A ground-state bootstrap for a spin-½ chain with XIZ, ZIX, XZ and ZX terms

Each site n ∈ ℤ has a spin ½, with Pauli matrices Xₙ, Yₙ, Zₙ, and

H = Σₙ [XₙZₙ₊₂ + ZₙXₙ₊₂ + 0.5 (XₙZₙ₊₁ + ZₙXₙ₊₁)].

Without a trial state, bound ⟨ZₙXₙ₊₂⟩ and the energy per site, e, in every translation-invariant ground state.

Bounds are rounded outwards (lower ones down, upper ones up). Widths and percentages come from the printed bounds.

A ground state is stationary and no local operator A can lower its energy, so ⟨[H, A]⟩ = 0 and ⟨A†[H, A]⟩ ≥ 0. Here

[H, Xₙ] = 2i(0.5Xₙ₋₁Yₙ + 0.5YₙXₙ₊₁ + Xₙ₋₂Yₙ + YₙXₙ₊₂),
[H, Yₙ] = 2i(−0.5Xₙ₋₁Xₙ + 0.5Zₙ₋₁Zₙ − 0.5XₙXₙ₊₁ + 0.5ZₙZₙ₊₁ − Xₙ₋₂Xₙ + Zₙ₋₂Zₙ − XₙXₙ₊₂ + ZₙZₙ₊₂),
[H, Zₙ] = 2i(−0.5Zₙ₋₁Yₙ − 0.5YₙZₙ₊₁ − Zₙ₋₂Yₙ − YₙZₙ₊₂).

A semidefinite program over locally translation-invariant density matrices on four spins gives only ⟨ZₙXₙ₊₂⟩ ≤ 1. Each line adds one equation, or the real part of one inequality, rescaled and with its strings translated to the origin. It was picked for its gain and brevity, from up to 12 violated ones tried at that step. Its value at the previous optimum and the program's new bound follow.
- A = X₁ − 2iY₁X₂: ⟨8X₁X₂ + 5X₁Z₂ + 13Z₁X₂ + 4X₁X₃ + 26X₁Z₃ + 26Z₁X₃ + 8X₁X₄⟩ ≤ −4 (was 26.00), and now ⟨ZₙXₙ₊₂⟩ ≤ 0.874.
- A = 2X₁ + Z₁ + 2iY₁Z₂: ⟨4X₁X₂ − 17X₁Z₂ + 7Z₁X₂ − 4Z₁Z₂ + 8X₁X₃ − 26X₁Z₃ − 34Z₁X₃ + 4Z₁Z₃ + 16X₁Z₄ − 8Z₁Z₄⟩ ≥ 4 (was −8.12), and now ⟨ZₙXₙ₊₂⟩ ≤ 0.727.
- A = X₁ − Z₁ − iY₁X₂: ⟨6X₁X₂ + 7X₁Z₂ + 5Z₁X₂ + 2Z₁Z₂ + 6X₁X₃ + 10X₁Z₃ + 12Z₁X₃ + 4Z₁Z₃ + 4X₁X₄ + 4Z₁X₄⟩ ≤ −2 (was 1.81), and now ⟨ZₙXₙ₊₂⟩ ≤ 0.716.
- A = 2X₂ + 2Z₂ − iX₁Y₂: ⟨11X₁Z₂ + Z₁X₂ − 8Z₁Z₂ − 12X₁X₃ + 18X₁Z₃ + 22Z₁X₃ − 16Z₁Z₃ + 8X₁X₄ − 8X₁Z₄⟩ ≤ −4 (was −1.02), and now ⟨ZₙXₙ₊₂⟩ ≤ 0.676.

Starting afresh from e ≤ 2.122:
- A = 3Y₁Y₂ + Z₁X₂: ⟨6X₁X₂ + 9X₁Z₂ + 10Z₁X₂ + 6Z₁Z₂ + 3X₁X₃ + 38X₁Z₃ + 38Z₁X₃ + 3Z₁Z₃ + 6X₁X₄ + 6Z₁Z₄⟩ ≤ 0 (was 81.80), and now e ≤ 0.428.
- A = X₁X₂ − Z₁Z₂: ⟨3X₁Z₂ + 3Z₁X₂ + 4X₁Z₃ + 4Z₁X₃⟩ ≤ 0 (was 2.77), and now e ≤ 0.158.
- A = X₁Z₂ − Y₁Y₂ + Z₁X₂: ⟨2X₁X₂ − X₁Z₂ − Z₁X₂ + 2Z₁Z₂ + X₁X₃ − 4X₁Z₃ − 4Z₁X₃ + Z₁Z₃ + 2X₁X₄ + 2Z₁Z₄⟩ ≥ 0 (was −5.24), and now e ≤ 0.007.
No short condition was found that clearly improves ⟨ZₙXₙ₊₂⟩ ≥ −1.

The state may be averaged over complex conjugation and over the Pauli strings that commute with H, which settles many equations. With the remaining ones that fit the window (for single strings A within it), and the inequalities of all A on k adjacent spins, the bounds are as follows. Widths are those of e, relative to the estimate |e| ≈ 1.6426 from the trial state below.

spins | k | equations | ⟨ZₙXₙ₊₂⟩ | e | width / |e| | time
3 | 1 | 1 | −1 to 1 | −2.122 to 0.001 | 129% | 0.06 s
4 | 2 | 1 | −1 to 0.578 | −2.122 to −0.177 | 118% | 0.09 s
5 | 3 | 14 | −0.680 to −0.087 | −1.690 to −0.630 | 65% | 0.6 s
6 | 3 | 42 | −0.656 to −0.115 | −1.6737 to −0.641 | 63% | 9 s

A matrix-product state of bond dimension 32 has ⟨ZₙXₙ₊₂⟩ = −0.5904 and proves e ≤ −1.6426. On six spins:

conditions | ⟨ZₙXₙ₊₂⟩
equations only | −0.682 to 0.682
equations, k = 1 | −0.682 to 0.670
equations, k = 2 | −0.681 to 0.368
equations, k = 3 | −0.656 to −0.115
e ≤ −1.6426 only | −0.673 to −0.564
equations, k = 3, e ≤ −1.6426 | −0.643 to −0.575

The interval from commutators, of width 0.541, is 5.0 times wider than the one from the trial energy, of width 0.109. On six spins positivity alone gives e ≥ −1.6771, and commutators raise that to −1.6737, closing about 10% of its gap to −1.6426. Without a trial state, the best bounds are −0.656 ≤ ⟨ZₙXₙ₊₂⟩ ≤ −0.115 and −1.6737 ≤ e ≤ −0.641. They come from the first table's row for six spins. The programs' certificates are not printed.